Cluster expansion of a lattice gas on the bcc lattice: how to share the energy among clusters

The infinite bcc lattice consists of the integer points (x, y, z) with all three coordinates even or all odd, with metric R² = x² + y² + z². Each site has an occupation n = 0 or 1, and H = Σ V nᵢnⱼ + Σ W nᵢnⱼnₖ + Σ Y nᵢnⱼnₖnₗ − Σ μ nᵢ, counting each pair once, with couplings labelled by symmetry class. W₁ acts on every image of the triangle (0,0,0), (2,0,0), (1,1,1) (12 per site). W₂ acts on every image of the triangle (0,0,0), (2,2,0), (1,1,1) (12 per site). W₃ acts on every image of the straight row (0,0,0), (1,1,1), (2,2,2) (4 per site). Y acts on every image of the tetrahedron (0,0,0), (2,0,0), (1,−1,1), (1,1,1) (6 per site).

class | R² | example | pairs per site
1 | 3 | (0,0,0) to (1,1,1) | 4
3 | 8 | (0,0,0) to (2,2,0) | 6

Bound the ground-state energy per site, E₀, for (V₁, V₃, W₁, W₂, W₃, Y, μ) = (3, 2, 1, −1, 1, 1, 18), (−3, 1, 1, 1, −1, −1, 13) and (3, −1, 1, 1, −1, 1, 64).

Lower bounds given as decimals are rounded down. Gaps come from the printed bounds.

With spatial averages θ = ⟨n⟩, P = ⟨nᵢnⱼ⟩, T = ⟨nᵢnⱼnₖ⟩ and U = ⟨nᵢnⱼnₖnₗ⟩, the energy per site is E = 4V₁P₁ + 6V₃P₃ + 12W₁T₁ + 12W₂T₂ + 4W₃T₃ + 6YU − μθ. If a cluster's energy ε averages to E over its symmetry images, then E₀ ≥ min ε. Equal shares divide each coefficient by the number of such terms in the cluster. Optimized shares, from a linear program, move weight between terms that are congruent under the lattice's symmetries. Consistent marginals also allow differences of congruent products that are not in H, which average to zero too. Every bound is checked exactly on all states. The clusters need not be nested, and a site's letter also stands for its value.

sites | cluster | terms in θ, P₁, P₃, T₁, T₂, T₃, U | states up to symmetry
8 | a (1,1,−1), b (0,0,0), c (2,0,0), d (0,2,0), e (2,2,0), f (1,1,1), g (0,0,2), k (2,2,2) | 8, 10, 7, 14, 9, 2, 4 | 120
10 | a (−1,−1,−1), b (1,1,−1), c (0,0,0), d (2,0,0), e (0,2,0), f (1,−1,1), g (−1,1,1), k (1,1,1), l (0,0,2), m (2,2,2) | 10, 15, 12, 18, 18, 2, 6 | 172
13 | a (0,0,0), b (2,0,0), c (0,2,0), d (2,2,0), e (1,−1,1), f (−1,1,1), g (1,1,1), k (3,1,1), l (1,3,1), m (0,0,2), o (2,0,2), p (0,2,2), r (2,2,2) | 13, 24, 16, 44, 28, 4, 16 | 708

For (3, 2, 1, −1, 1, 1, 18), take particles only where z ≡ 0 mod 3 (3-site cell, C11b order). Its moments (θ, P₁, P₃, T₁, T₂, T₃, U) are (1/3, 0, 1/9, 0, 0, 0, 0), so E₀ ≤ −14/3. The table gives a lowest state of each cluster under equal shares, and its lower bounds. Gaps, in brackets, are relative to the ordering energy (a uniformly random configuration’s energy minus this one’s), −17/8 + 14/3 = 61/24.

sites | lowest state | equal | optimized | marginals
8 | 11001011 | −6.755 (82%) | −24/5 (5.2%) | −90/19 (2.8%)
10 | 1000110101 | −91/15 (55%) | −62/13 (4.0%) | −14/3
13 | 0011010101100 | −1031/182 (39%) | −222/47 (2.2%) | −33/7 (1.9%)

So E₀ = −14/3. On 8 sites equal shares pick 11001011, which, averaged over the cluster's symmetries, gives ⟨f⟩ = 0 but ⟨g⟩ = 1, although these are congruent. On 8 sites optimized shares still allow 00011001 (2/5), 00110111 (1/10), 01001100 (1/10), 10000100 (1/5), 10110000 (1/10) and 11001011 (1/10), which give ⟨bc⟩ = 1/10 but ⟨bg⟩ = 3/10.

For (−3, 1, 1, 1, −1, −1, 13), take vacancies only at (0,0,0), with periods (1,1,1), (−1,3,−1), (−1,−1,3) (4-site cell, space group R-3m). Its moments are (3/4, 9/16, 1/2, 3/8, 3/8, 9/16, 1/4), so E₀ ≤ −33/4. Gaps, in brackets, are relative to the ordering energy, −47/8 + 33/4 = 19/8. An entry “same” repeats the bound to its left.

sites | lowest state | equal | optimized | marginals
8 | 10011110 | −2017/168 (158%) | −124/15 (0.70%) | same
10 | 1010001111 | −63/5 (183%) | −42/5 (6.3%) | −33/4
13 | 0011101011100 | −767/77 (72%) | −256/31 (0.34%) | −33/4

So E₀ = −33/4. On 10 sites optimized shares still allow 0011111001 (3/5), 0101111010 (1/10) and 1010110101 (3/10), which give ⟨bdg⟩ = 3/10 but ⟨abd⟩ = 1/10.

For (3, −1, 1, 1, −1, 1, 64), take vacancies only where x + y + z ≡ 0 mod 4 (4-site cell, D0₃ order). Its moments are (3/4, 1/2, 3/4, 1/4, 1/2, 1/4, 0), so E₀ ≤ −77/2. Gaps, in brackets, are relative to the ordering energy, −221/8 + 77/2 = 87/8.

sites | lowest state | equal | optimized | marginals
8 | 01111011 | −54 (143%) | −430/11 (5.4%) | same
10 | 1101111011 | −242/5 (91%) | −196/5 (6.4%) | −77/2
13 | 1111110111111 | −45.857 (68%) | −734/19 (1.2%) | −77/2

So E₀ = −77/2.

The linear programs for the two largest clusters took 0.08 s on 10 sites and 0.6 s on 13 sites.